Completing the square for HeH₈⁹⁺ as a centred heptagonal pyramid

Nucleus 1 (charge 2) is at (0,0,0); nuclei 2–8 (charge 1) are at height z = 0, 1.5 from the z axis, at azimuths 0°, 360/7°, …, 2160/7°; nucleus 9 (charge 1) is at (0,0,1.8). They are held fixed. An electron in ℝ³, at distances r₁, …, r₉ from them, has H = −½Δ − 2/r₁ − 1/r₂ − … − 1/r₉ in atomic units. We bound its ground energy E from below by an inequality that holds point by point.

Bounds are rounded outwards (lower ones down, upper ones up). Gaps, and the percentages of them closed, come from the printed numbers.

For any real vector field F, ‖∇ψ + Fψ‖² ≥ 0 shows that E is at least the infimum of W = V + ½div F − ½|F|², V being H's potential. With unit vectors uᵢ pointing away from the nuclei, div uᵢ = 2/rᵢ. So F = 2u₁ + u₂ + u₃ + u₄ + u₅ + u₆ + u₇ + u₈ + u₉ cancels V exactly, but reaches |F| = 10 far away and proves only E ≥ −50.

The point group C₇v makes the sites within {2–8} equivalent. The distances are
site | to 1 | to 2–8 | to 9
1 | – | 1.5 (×7) | 1.8
2 | 1.5 | 1.30 (×2), 2.35 (×2), 2.92 (×2) | 2.34
9 | 1.8 | 2.34 (×7) | –

Keep those cusps but let F = Σ fᵢuᵢ weaken with tᵢ = rᵢ/(rᵢ + 1.5). Then V + ½div F = Σ [(fᵢ − Zᵢ)/rᵢ + ½uᵢ·∇fᵢ], Zᵢ being the charges. Tuning the coefficients, and then searching among round ones nearby, gives
f₁ = 2 − 0.8t₁ + 3.2t₁² + 2.3t₁(t₂+t₃+t₄+t₅+t₆+t₇+t₈) + 0.6t₁t₉,
f₂ = 1 − 3.3t₂ − 5.9t₂² + 1.3t₂t₁ + 1.6t₂(t₃+t₈) + 2.1t₂(t₄+t₇) − 1.5t₂(t₅+t₆) + 0.2t₂t₉,
f₉ = 1 + 0.7t₉ − 2t₉² + 0.8t₉t₁ − 0.4t₉(t₂+t₃+t₄+t₅+t₆+t₇+t₈),
and the others by symmetry. Far away every t is 1, so Σ fᵢ = 21.1 + 7×(−2.3) + (−2.3) = 2.7 and W = −3.645. At some nearer points, in floating point, with W from the two rounded columns before it:
point | all tᵢ | all fᵢ | V + ½div F | ½F² | W
centroid | 0.12 0.50 0.50 0.50 0.50 0.50 0.50 0.50 0.52 | 2.94 −0.91 −0.91 −0.91 −0.91 −0.91 −0.91 −0.91 0.15 | −5.444 | 1.896 | −7.340
midway 2–3 | 0.47 0.30 0.30 0.54 0.63 0.66 0.63 0.54 0.60 | 6.44 0.26 0.26 −1.18 −1.32 −0.99 −1.32 −1.18 0.06 | −5.588 | 1.593 | −7.181
midway 1–2 | 0.33 0.33 0.44 0.55 0.59 0.59 0.55 0.44 0.57 | 4.89 0.07 −0.54 −1.12 −1.09 −1.09 −1.12 −0.54 0.12 | −5.907 | 1.305 | −7.212
midway 1–9 | 0.38 0.54 0.54 0.54 0.54 0.54 0.54 0.54 0.38 | 5.48 −0.91 −0.91 −0.91 −0.91 −0.91 −0.91 −0.91 0.53 | −5.006 | 1.418 | −6.424
midway 2–9 | 0.44 0.44 0.50 0.58 0.61 0.61 0.58 0.50 0.44 | 6.22 −0.34 −0.70 −1.10 −1.15 −1.15 −1.10 −0.70 0.41 | −4.953 | 2.154 | −7.107
At a nucleus W stays finite, but can depend on the direction of approach: −7.28 ± 0.10 at 1, −6.34 ± 0.91 at 2 and −5.86 ± 1.43 at 9. The lowest value that a search finds is −7.403, at the distances 0.54, 1.5, 1.2, 1.2, 1.5, 1.8, 2.0, 1.8, 2.2 from the nuclei. Points prove nothing between them, so interval arithmetic covers space, up to symmetry, with about 300000 boxes, and proves W ≥ −7.41 in all of them and beyond. Hence E ≥ −7.41.

W is concave in the coefficients, so tuning them is a convex problem. The proved floors below come from unrounded coefficients, tuned with a penalty on their size and a margin far away to spare boxes; the last column is the optimum without those, on sample points and uncertified. If ten million boxes give no proof, the penalty is raised, and the table counts only the last try. Gaps are measured from the top of −7.233 ≤ E ≤ −7.222, which 17 Sturmian shells give in 2.0 s.
terms in fᵢ | coefficients | E ≥ | gap/(−E) | boxes | time | optimum
tᵢ | 3 | −8.96 | 24% | 2000 | 0.3 s | −8.86
up to tᵢ² | 6 | −8.51 | 18% | 5000 | 0.3 s | −8.47
up to tᵢ⁴ | 12 | −7.51 | 4.0% | 900000 | 2.0 s | −7.48
up to tᵢ², tᵢtⱼ | 15 | −7.325 | 1.4% | 5000000 | 44 s | −7.311
up to tᵢ³, tᵢtⱼ | 18 | −7.295 | 1.0% | 4000000 | 36 s | −7.284
up to tᵢ⁴, tᵢtⱼ, tᵢ²tⱼ, tᵢtⱼ² | 39 | −7.253 | 0.43% | 2000000 | 18 s | −7.232

From the optimum −8.47, two more powers of tᵢ close 79% of the gap, and the products tᵢtⱼ instead close 93%. Leaving out one product and its symmetric partners lowers the optimum −7.311 to −7.380 for t₁t₂ (1.5 apart), −7.332 for t₁t₉ (1.8 apart) and −7.331 for t₂t₄ (2.35 apart), but widens the fourth row's optimal gap by under a fifth for t₂t₃ (1.30 apart), t₂t₅ (2.92 apart) or t₂t₉ (2.34 apart).